Effective mass along ∇z from the ground state's density, in a hexagonal lattice with space group P6₃/mmc

In the infinite continuum, H = −∇² + (∇²√ρ)/√ρ has ground state √ρ, where

ρ = 1 − 0.5 C₁ − 0.3 C₂
C₁ = cos 2z
C₂ = [sin x − sin y − sin(x − y)] sin z

The coordinates are the phases of the reciprocal basis vectors, in which ∇² = ∂x² + ∂x∂y + ∂y² + 0.25∂z². For small k along ∇z the lowest band is φ|k|². Bound φ = m/m*, which is also a mean-field condensate's superfluid fraction at this density.

Bounds are rounded outwards (lower ones down, upper ones up). Percentages come from the printed numbers.

For periodic u, the state √ρ exp(iκ(z + u)) has energy κ²J, where J = ⟨ρ|∇(z + u)|²⟩ is a mean over the cell. The best u is exact to order κ², so φ = min J/0.25. Subdividing the cell proves 0.34 ≤ ρ ≤ 2.28, so φ ≥ 0.34. By Cauchy–Schwarz, any conserved current also gives a lower bound. A uniform one gives φ ≥ 1/⟨1/ρ⟩ ≥ 0.82, and straight streamlines (Leggett) the mean of each line's harmonic mean, φ ≥ 0.82. At fixed z, ρ averages to 1 − 0.5 cos 2z, so the best u(z) gives the harmonic mean of that, φ ≤ 0.87.

Any u has a residual r = ∇·ρ∇(z + u), and correcting it would lower J by exactly ⟨r (−∇·ρ∇)⁻¹ r⟩. Replacing ρ there by its extremes puts the minimum between J − R/0.34 and J − R/2.28, where R = ⟨r (−∇²)⁻¹ r⟩. These seven waves are needed, with −∇²f = tf:

wave | t | mean square
f₁ = sin 2z | 1 | 1/2
f₂ = [sin x − sin y − sin(x − y)] cos z | 1.25 | 3/4
f₃ = [cos x + cos y + cos(x − y)] sin 2z | 2 | 3/4
f₄ = [sin x − sin y − sin(x − y)] cos 3z | 3.25 | 3/4
f₅ = [cos(2x − y) + cos(x − 2y) + cos(x + y)] sin 2z | 4 | 3/4
f₆ = sin 4z | 4 | 1/2
f₇ = [cos 2x + cos 2y + cos(2x − 2y)] sin 2z | 5 | 3/4

∇z·∇C₁ = −0.5 f₁ and ∇z·∇C₂ = 0.25 f₂. So u = 0 has r = 0.25 f₁ − 0.075 f₂ and R = 0.25²×(1/2)/1 + 0.075²×(3/4)/1.25 ≈ 0.03463, giving 0.59 ≤ φ ≤ 0.94, which gains nothing from below. Next vary u in f₁ and f₂.

−∇·(C₁∇f₁) = f₆
−∇·(C₂∇f₁) = (1/4) f₂ − (3/4) f₄
−∇·(C₁∇f₂) = (3/8) f₂ + (7/8) f₄
−∇·(C₂∇f₂) = (3/8) f₁ − (1/2) f₃ + f₅ − (5/8) f₇

With coefficients c₁ and c₂, J = 0.25 − 0.25 c₁ + 0.1125 c₂ + 0.5 c₁² − 0.1125 c₁c₂ + 0.796875 c₂². Near its minimum, u = 0.24 f₁ − 0.05 f₂ has J ≈ 0.2165 and
r = 0.004375 f₁ − 0.003875 f₂ + 0.0075 f₃ − 0.075875 f₄ − 0.015 f₅ + 0.12 f₆ + 0.009375 f₇.
Then R ≈ 0.00322 (its largest parts being 56% from f₆, 41% from f₄ and 1.3% from f₅), so 0.828 ≤ φ ≤ 0.861. The best u has the symmetry of ∇z·∇ρ, and all such waves up to a cutoff give:

symmetrized waves in u | J/0.25 ≤ | φ ≥ | φ ≤ | width/(1 − φ) | time
2 with t ≤ 1.25 | 0.866 | 0.826 | 0.861 | 24% | 1 ms
6 with t ≤ 4 | 0.8535 | 0.8485 | 0.8528 | 2.9% | 0.8 ms
15 with t ≤ 8 | 0.8523 | 0.8509 | 0.8521 | 0.81% | 1 ms
33 with t ≤ 15.25 | 0.851775 | 0.851665 | 0.851759 | 0.063% | 1 ms
74 with t ≤ 27.25 | 0.8517356 | 0.8517309 | 0.8517349 | 0.0027% | 2 ms

So 1.1740742 ≤ m*/m ≤ 1.1740798. Second order in ρ − 1 gives 1 − 0.03463/0.25, which is provably too high, by about 6.6% of 1 − φ. Along ∇x, φ lies in [0.974, 0.975], so that direction is lighter.

Changing the modulation gives:

ρ | second order | certified φ
1 − 0.25 C₁ − 0.15 C₂ | 0.965 | [0.965, 0.966]
1 + 0.25 C₁ + 0.15 C₂ | 0.965 | [0.963, 0.964]
1 − 0.3 C₂ | 0.987 | [0.985, 0.986]
1 − 0.5 C₁ | 0.875 | [0.866, 0.867]